A rank-one comparison for the transverse-field Ising model on a graph of six sites and nine bonds

Each site has a spin ½ with Pauli matrices X, Y, Z, and a string is a product of these. Enclose the lowest eigenvalue E₀ of
  (a) H = −Z₁Z₂ − 2Z₂Z₃ − 2Z₂Z₄ − 2Z₂Z₅ − 2Z₂Z₆ − 2Z₃Z₄ − 2Z₃Z₆ − 2Z₄Z₅ − 2Z₅Z₆ − 2X₁ − 2X₂ − 2X₃ − 2X₄ − 2X₅ − 2X₆
  (b) H = −Z₁Z₂ − 2Z₂Z₃ − 2Z₂Z₄ − 2Z₂Z₅ − 2Z₂Z₆ − Z₃Z₄ − Z₃Z₆ − Z₄Z₅ − Z₅Z₆ − 4X₁ − 3X₂ − 4X₃ − 4X₄ − 4X₅ − 4X₆

Bounds, including intermediate ones, are rounded outwards (lower ones down, upper ones up). Percentages come from the rounded numbers as printed.

(a) Write H = T + V, with T the field. Flipping all spins changes neither. In the Z basis and in binary order from all up, with the first spin kept up, V = −17, −5, −5, −1, −5, 7, −1, 3, −5, −1, 7, 3, −1, 3, 3, −1, 1, 5, 5, 1, 5, 9, 1, −3, 5, 1, 9, −3, 1, −3, −3, −15. Adding the two minima gives E₀ ≥ −12 − 17 = −29.

By Perron–Frobenius the ground state is even under that flip, and an even excitation of T's ground state φ reverses at least two X's. In the even sector, T's lowest level is −12 and its next is Δ = 2(2 + 2) = 8 higher, so there T ≥ −4 − 8|φ⟩⟨φ|. With D = V + 17.53, this gives H + 21.53 ≥ D − Δ|φ⟩⟨φ|. As D is positive, the right side is nonnegative just when ⟨φ|D⁻¹|φ⟩ ≤ 1/Δ, and φ weights all configurations equally. Counting equal values of V together, 32⟨φ|D⁻¹|φ⟩ is
  1/0.53 + 1/2.53 + 4/12.53 + 4/14.53 + 5/16.53 + 5/18.53 + 4/20.53 + 4/22.53 + 2/24.53 + 2/26.53 ≤ 3.9782 ≤ 32/8,
which proves E₀ ≥ −21.53.

For an upper bound, take these blocks side by side (unnormalized, with Z = 1 on ↑):
  2|↑⟩ + 3|↓⟩ on site 1, with ⟨X₁⟩ = 12/13, ⟨Z₁⟩ = −5/13
  |↑↓⟩ + |↓↑⟩ + 7|↓↓⟩ on sites 2 and 3, with ⟨X₂⟩ = ⟨X₃⟩ = 14/51, ⟨Z₂⟩ = ⟨Z₃⟩ = −49/51, ⟨Z₂Z₃⟩ = 47/51
  |↑⟩ + 5|↓⟩ on site 4, with ⟨X₄⟩ = 5/13, ⟨Z₄⟩ = −12/13
  |↑↓⟩ + |↓↑⟩ + 6|↓↓⟩ on sites 5 and 6, with ⟨X₅⟩ = ⟨X₆⟩ = 6/19, ⟨Z₅⟩ = ⟨Z₆⟩ = −18/19, ⟨Z₅Z₆⟩ = 17/19
A term's mean is the product of its parts' means in the blocks. This gives ⟨H⟩ = −(−5/13)·(−49/51) − 2·(47/51) − 2·(−49/51)·(−12/13) − 2·(−49/51)·(−18/19) − 2·(−49/51)·(−18/19) − 2·(−49/51)·(−12/13) − 2·(−49/51)·(−18/19) − 2·(−12/13)·(−18/19) − 2·(17/19) − 2·(12/13) − 2·(14/51) − 2·(14/51) − 2·(5/13) − 2·(6/19) − 2·(6/19) ≤ −19.7365.

Hence −21.53 ≤ E₀ ≤ −19.7365, a gap of 23% of the trial energy's depth below the lowest level of the field alone (at −12). Numerically (uncertified) E₀ ≈ −19.8753, so the lower bound has 92% of the slack.

(b) Now V = −13, −5, −5, −1, −5, 3, −1, 3, −5, −1, 3, 3, −1, 3, 3, 3, 5, 5, 5, 1, 5, 5, 1, −3, 5, 1, 5, −3, 1, −3, −3, −11. Adding the two minima gives E₀ ≥ −23 − 13 = −36.

In the even sector, T's lowest level is −23 and its next is Δ = 2(3 + 4) = 14 higher, so there T ≥ −9 − 14|φ⟩⟨φ|. With D = V + 16.49, this gives H + 25.49 ≥ D − Δ|φ⟩⟨φ|. Then 32⟨φ|D⁻¹|φ⟩ is
  1/3.49 + 1/5.49 + 4/11.49 + 4/13.49 + 4/15.49 + 4/17.49 + 7/19.49 + 7/21.49 ≤ 2.2852 ≤ 32/14,
which proves E₀ ≥ −25.49.

For an upper bound, start from the state with X₁ = X₂ = X₃ = X₄ = X₅ = X₆ = 1. With c = cos θ and s = sin θ, U = exp(iθG/2) has U†PU = cP + i·sPG if P anticommutes with G. Apply U in turn for
  G = Y₂Z₅, c₁ = 24/25, s₁ = 7/25
  G = Z₂Y₆, c₂ = 24/25, s₂ = 7/25
  G = Z₂Y₄, c₃ = 24/25, s₃ = 7/25
  G = Z₂Y₃, c₄ = 12/13, s₄ = 5/13
Only products of the fixed strings have nonzero means in the starting state, so ⟨Z₁Z₂⟩ = 0, ⟨Z₂Z₃⟩ = s₄ = 5/13, ⟨Z₂Z₄⟩ = s₃ = 7/25, ⟨Z₂Z₅⟩ = s₁ = 7/25, ⟨Z₂Z₆⟩ = s₂ = 7/25, ⟨Z₃Z₄⟩ = s₃s₄ = 7/65, ⟨Z₃Z₆⟩ = s₂s₄ = 7/65, ⟨Z₄Z₅⟩ = s₁s₃ = 49/625, ⟨Z₅Z₆⟩ = s₁s₂ = 49/625, ⟨X₁⟩ = 1, ⟨X₂⟩ = c₁c₂c₃c₄ = 165888/203125, ⟨X₃⟩ = c₄ = 12/13, ⟨X₄⟩ = c₃ = 24/25, ⟨X₅⟩ = c₁ = 24/25, ⟨X₆⟩ = c₂ = 24/25. This gives ⟨H⟩ = −2·(5/13) − 2·(7/25) − 2·(7/25) − 2·(7/25) − 7/65 − 7/65 − 49/625 − 49/625 − 4 − 3·(165888/203125) − 4·(12/13) − 4·(24/25) − 4·(24/25) − 4·(24/25) ≤ −24.4837.

Hence −25.49 ≤ E₀ ≤ −24.4837, a gap of 68% of the trial energy's depth below the lowest level of the field alone (at −23). Numerically E₀ ≈ −25.0814, so the upper bound has 59% of the slack.